A renormalized lower bound for a spin-½ chain with XYY, YYX, XZ and ZX terms

Each site n ∈ ℤ has a spin ½, with Pauli matrices Xₙ, Yₙ, Zₙ, and

H = Σₙ [−XₙYₙ₊₁Yₙ₊₂ − YₙYₙ₊₁Xₙ₊₂ + XₙZₙ₊₁ + ZₙXₙ₊₁].

Bound the ground-state energy per site, e, by consistent marginals that a matrix-product tensor compresses.

Bounds are rounded outwards (lower ones down, upper ones up). Gaps come from the printed numbers.

Take the matrix-product state with A(↑) = [[4, −5], [5, 3]] and A(↓) = [[8, 2], [−2, −3]]. On the entries 11, 12, 22 of a symmetric M, its transfer map M → ΣAMAᵀ is [[80, −8, 29], [4, −41, −21], [29, 42, 18]], with leading eigenvalue 91.23. Contracting with the left and right fixed points [[0.725, 0.022], [0.022, 0.275]] and [[0.725, −0.022], [−0.022, 0.275]] (shown rounded) gives ⟨XₙYₙ₊₁Yₙ₊₂⟩ = 0.44517, ⟨YₙYₙ₊₁Xₙ₊₂⟩ = 0.44517, ⟨XₙZₙ₊₁⟩ = −0.55150 and ⟨ZₙXₙ₊₁⟩ = −0.55150, so e ≤ −1.9933. Bond dimension χ = 32 gives e ≤ −2.03124. The best product state found has −1.07583, which puts the correlation energy at about 0.95541. Gaps to −2.03124, in brackets below, are fractions of that.

Minimizing the energy over density matrices of a window whose left and right marginals agree gives e ≥ −2.687 on 3 sites (69%), −2.105 on 4 (7.7%), −2.058 on 5 (2.8%), −2.051 on 6 (2.1%) and −2.0341 on 7 (0.30%), the last in 2 s.

Beyond six sites, keep only ω = (1⊗W⊗1)ρ(1⊗W⊗1)ᵀ, of side 4χ², where W sends the inner spins to the product of their matrices: ↑↑ → [[−9, −35], [35, −16]], ↑↓ → [[42, 23], [34, 1]], ↓↑ → [[42, −34], [−23, 1]], ↓↓ → [[60, 10], [−10, 5]], and so on. If R and L multiply in one more spin's matrix on the right and on the left, the next length's ω′ ⪰ 0 has tr_right ω′ = (1⊗R)ω(1⊗R)ᵀ and tr_left ω′ = (L⊗1)ω(L⊗1)ᵀ. The true state meets all these conditions whatever the tensor, so each entry below is a lower bound on e. A column ends when it stalls, closes the gap or grows costly.

sites | side of ρ | the tensor above | a χ = 3 tensor with energy −2.0267 | a χ = 4 tensor with energy −2.0300
8 | 256 | −2.0347 (0.36%), 0.2 s | −2.0339 (0.28%), 0.5 s | −2.0338 (0.27%), 3 s
12 | 4096 | −2.0339 (0.28%), 0.2 s | −2.0325 (0.13%), 1 s | −2.03178 (0.057%), 9 s
16 | 65536 | −2.0339 (0.28%), 0.3 s | −2.0324 (0.12%), 2 s | −2.03176 (0.054%), 19 s
24 | 2²⁴ | not run | not run | −2.03176 (0.054%), 36 s

Compression leaves a gap of 0.00052 at best in this table, 5.5 times smaller than the 0.00286 of seven full sites. A random χ = 2 tensor gives −2.0396 (0.88%) on 12 sites. Altogether −2.03176 ≤ e ≤ −2.03124. The lower bound comes from the table's entry for 24 sites and χ = 4, and the upper from the state with χ = 32, by separate certificates that are not printed.

uncertified mean | optimum on 24 sites, χ = 4 | a trial state of large χ
XₙYₙ₊₁Yₙ₊₂ | 0.4476 | 0.4468
YₙYₙ₊₁Xₙ₊₂ | 0.4476 | 0.4468
XₙZₙ₊₁ | −0.5683 | −0.5688
ZₙXₙ₊₁ | −0.5683 | −0.5688